Building the Kantorovich potential of three electrons on 13 sites of a face-centred cubic lattice

A finite lattice model has three electrons, at most two per site. With coordinates in units of 1/√2, the sites are A (1,1,0), B (2,2,0), C (3,0,1), D (0,1,1), E (2,1,1), F (1,2,1), G (3,2,1), H (2,3,1), J (1,1,2), K (0,2,2), L (2,2,2), M (1,3,2), P (1,2,3). The Coulomb pair energy 120/r is rounded to w = 120, 85, 69, 60, 54, 49, 45 at squared distances r² = 1, 2, 3, 4, 5, 6, 7. A pair on one site has w = 240. The mean occupations are ρ = A 0.2, B 0.25, C 0.25, D 0.05, E 0.2, F 0.3, G 0.3, H 0.15, J 0.25, K 0.35, L 0.25, M 0.15, P 0.3. A plan is a mixture of configurations (lists of occupied sites) with these means, and V is the least mean repulsion of any plan. No quantum state with these occupations has less.

The pair energies are
    A   B   C   D   E   F   G   H   J   K   L   M   P
A 240 120  69 120 120 120  69  69  85  69  69  60  54
B     240  69  69 120 120 120 120  69  60  85  69  54
C         240  54 120  60  85  54  69  45  69  45  49
D             240  85 120  54  60 120 120  69  69  69
E                 240 120 120  85 120  69 120  69  69
F                     240  85 120 120 120 120 120  85
G                         240 120  69  54 120  69  60
H                             240  69  69 120 120  69
J                                 240 120 120  85 120
K                                     240  85 120 120
L                                         240 120 120
M                                             240 120
P                                                 240

Given any potential u on the sites, call a configuration's repulsion minus its sum of u its net energy. If c is the lowest of the 442 net energies, averaging gives V ≥ c + Σ u_i ρ_i. Start from the Hartree potential Σ_j w_ij ρ_j, rounded: u = A 280, B 305, C 241, D 265, E 336, F 360, G 302, H 295, J 329, K 312, L 344, M 298, P 300. The lowest is FGP, with c = 230 − 360 − 302 − 300 = −732, so V ≥ −732 + 927.95 = 195.95.

If every lowest configuration has at most k electrons in a set S, but ρ(S) > k, raising u on S by δ gains δ(ρ(S) − k), until a fuller configuration ties. Each step scans many sets for an S with a large gain. It lists the configurations that are lowest, then one that ties with them soonest and its present net energy.
1. S = ACDJ has ρ = 0.75 but gets none from FGP. FGJ has 1 there, at 274 − 360 − 302 − 329 = −717, so δ = 15. Now u = (295, 305, 256, 280, 336, 360, 302, 295, 344, 312, 344, 298, 300), c = −732, V ≥ 207.2.
2. S = CDEM has ρ = 0.65 but gets none from FGJ, FGP. BJM has 1 there, at 223 − 305 − 344 − 298 = −724, so δ = 8. Now u = (295, 305, 264, 288, 344, 360, 302, 295, 344, 312, 344, 306, 300), c = −732, V ≥ 212.4.
3. S = ABCDEG has ρ = 1.25 but gets 1 from BJM, FGJ, FGP. AGJ has 2 there, at 223 − 295 − 302 − 344 = −718, so δ = 14. Now u = (309, 319, 278, 302, 358, 360, 316, 295, 344, 312, 344, 306, 300), c = −746, V ≥ 215.9.
4. S = CEH has ρ = 0.6 but gets none from AGJ, BJM, FGJ, FGP. CFP has 1 there, at 194 − 278 − 360 − 300 = −744, so δ = 2. Now u = (309, 319, 280, 302, 360, 360, 316, 297, 344, 312, 344, 306, 300), c = −746, V ≥ 217.1.
5. S = ABCEFGHLM has ρ = 2.05 but gets 2 from AGJ, BJM, CFP, EFP, EHK, FGJ, FGP. CFL has 3 there, at 249 − 280 − 360 − 344 = −735, so δ = 11. Now u = (320, 330, 291, 302, 371, 371, 327, 308, 344, 312, 355, 317, 300), c = −768, V ≥ 217.65.
6. S = ADKLMP has ρ = 1.3 but gets at most 1 from AGJ, BJM, CFL, CFP, EFP, EHK, FGJ, FGP. AGK has 2 there, at 192 − 320 − 327 − 312 = −767, so δ = 1. Now u = (321, 330, 291, 303, 371, 371, 327, 308, 344, 313, 356, 318, 301), c = −769, V ≥ 217.95.
7. S = CDGHJKLMP has ρ = 2.05 but gets at most 2 from AGJ, AGK, BJM, BKL, CFL, CFP, DEM, EFP, EHK, FGP. GJM has 3 there, at 223 − 327 − 344 − 318 = −766, so δ = 3. Now u = (321, 330, 294, 306, 371, 371, 330, 311, 347, 316, 359, 321, 304), c = −775, V ≥ 218.1.
8. S = AHLMP has ρ = 1.05 but gets 1 from AGJ, AGK, BJM, BKL, CFL, CFP, DEM, EHK, FGP, GJM. AGM has 2 there, at 198 − 321 − 330 − 321 = −774, so δ = 1. Now u = (322, 330, 294, 306, 371, 371, 330, 312, 347, 316, 360, 322, 305), c = −776, V ≥ 218.15.

No set is short now, yet the lowest configurations still can't be mixed into ρ. Maximizing over all potentials at once, a linear program, gives u = (323, 330, 294, 304, 374, 370, 330, 312, 348, 315, 363, 323, 308), c = −778 and V ≥ 218.25. Its lowest configurations do yield a plan, which attains that bound:
probability | configuration | repulsion | sum of u
0.2 | BKL | 60 + 85 + 85 = 230 | 1008
0.2 | CFP | 60 + 49 + 85 = 194 | 972
0.15 | AGJ | 69 + 85 + 69 = 223 | 1001
0.15 | EHK | 85 + 69 + 69 = 223 | 1001
0.05 | AGP | 69 + 54 + 60 = 183 | 961
0.05 | BJM | 69 + 69 + 85 = 223 | 1001
0.05 | CFL | 60 + 69 + 120 = 249 | 1027
0.05 | DEM | 85 + 69 + 69 = 223 | 1001
0.05 | FGP | 85 + 85 + 60 = 230 | 1008
0.05 | GJM | 69 + 69 + 85 = 223 | 1001
Hence V = 0.2·230 + 0.2·194 + 0.15·223 + 0.15·223 + 0.05·183 + 0.05·223 + 0.05·249 + 0.05·223 + 0.05·230 + 0.05·223 = 218.25, which is 245.57 below the mean field, ½Σ_ij w_ij ρ_i ρ_j ≈ 463.82. Relative to that 245.57, the gap was 9.1% initially, 2.4% after step 2, 0.47% after step 4, 0.12% after step 6 and 0.041% after step 8.